A one-dimensional cluster A₂B with contact forces

The real line holds two bosons A of mass 4 and one particle B of mass 3. H = Σpᵢ²/2mᵢ + Σgᵢⱼδ(xᵢ − xⱼ) over three pairs (ħ = 1), where g(AA) = 1 and g(AB) = −4. Is A₂B stable, and where is the bottom E of its spectrum?

Decimal bounds, including those on the margin of stability, are rounded outwards (lower ones down, upper ones up). Percentages come from the printed bounds.

A pair of reduced mass μ has the cusp exp(−κ|x|), with κ = −μg: κ(AA) = −1 × 2 = −2 and κ(AB) = 4 × 12/7 = 48/7. So AB is bound at −½ × 48/7 × 4 = −96/7.

Hall–Post: the internal kinetic energy is the sum of the pairs' relative ones with weights (mᵢ + mⱼ)/11, and each weight divides that pair's energy. Dropping the AA repulsion leaves E ≥ −2 × (96/7)/(7/11) = −2112/49 ≥ −43.1021.

Barta: E is at least the least Hψ/ψ of any positive ψ. The product ψ of the three cusps cancels every δ, and decays in each gap at the rate a = Σκ of the pairs spanning it. With vᵢ = −∂ᵢ ln ψ/mᵢ, the two orderings up to reflection have
ordering | a | v | Hψ/ψ = −Σ½mv² | probability
AAB | 34/7, 96/7 | −17/14, −31/14, 32/7 | −289/98 − 961/98 − 1536/49 = −2161/49 | 17/41
ABA | 34/7, 34/7 | −17/14, 0, 17/14 | −289/98 − 289/98 = −289/49 | 24/41
The least value, in AAB, proves E ≥ −2161/49 ≥ −44.1021. The probabilities go as 1/Πa, halved for ABA with no separate mirror image, and averaging gives E ≤ −6239/287 ≤ −21.7386.

The v need not be a gradient. Squaring ∂ᵢ + mᵢvᵢ proves E ≥ −max Σ½mv² whenever the separation speeds of two neighbours, before and after their exchange, add up to at least −2g: −2 for AA and 8 for AB. The optimum rounds to this, with v reversed and negated in mirror images.
ordering | v | Σ½mv²
AAB | −0.84, −1.84, 3.56 | 27.1928
ABA | −2.6, 0, 2.6 | 27.04
In AAB, for instance, AA has 2 × (−1) = −2 and AB has 5.4 + 2.6 = 8 with ABA. Hence E ≥ −27.1928.

For an upper bound, let the rate in a gap depend freely on the two groups that it separates: a = 7.1 for A–AB and 12.3 for B–A₂.
ordering | probability | v | Σ½mv² | contacts Σga
AAB | 0.5358 | −1.775, −1.3, 4.1 | 34.90 | 7.1 − 49.2 = −42.1
ABA | 0.4642 | −1.775, 0, 1.775 | 12.60 | −28.4 − 28.4 = −56.8
The unrounded entries give E ≤ −24.3744, and sums of 3, 8 and 24 such functions, with identical particles told apart and then symmetrized, give −24.9862, −25.1442 and −25.1619 (0.56 s).

Against E ≤ −25.1619, relative gaps are 71% for Hall–Post, 75% for Barta and 7.9% for the unrounded v, whose bound is −27.1410 (4 ms). Dropping the AA repulsion lowers that to −30.131. Uncertified, the optimum's multipliers (and the trial state) give probability 0.661 (0.574) to AAB and 0.339 (0.426) to ABA, while ⟨δ⟩ is 2.21 (3.40) for AA and 7.06 (6.72) for AB.

Thresholds are −96/7 for A + AB and 0 for B + A₂. So A₂B is stable, by at least 11.4476 and at most 13.4268, against A + AB.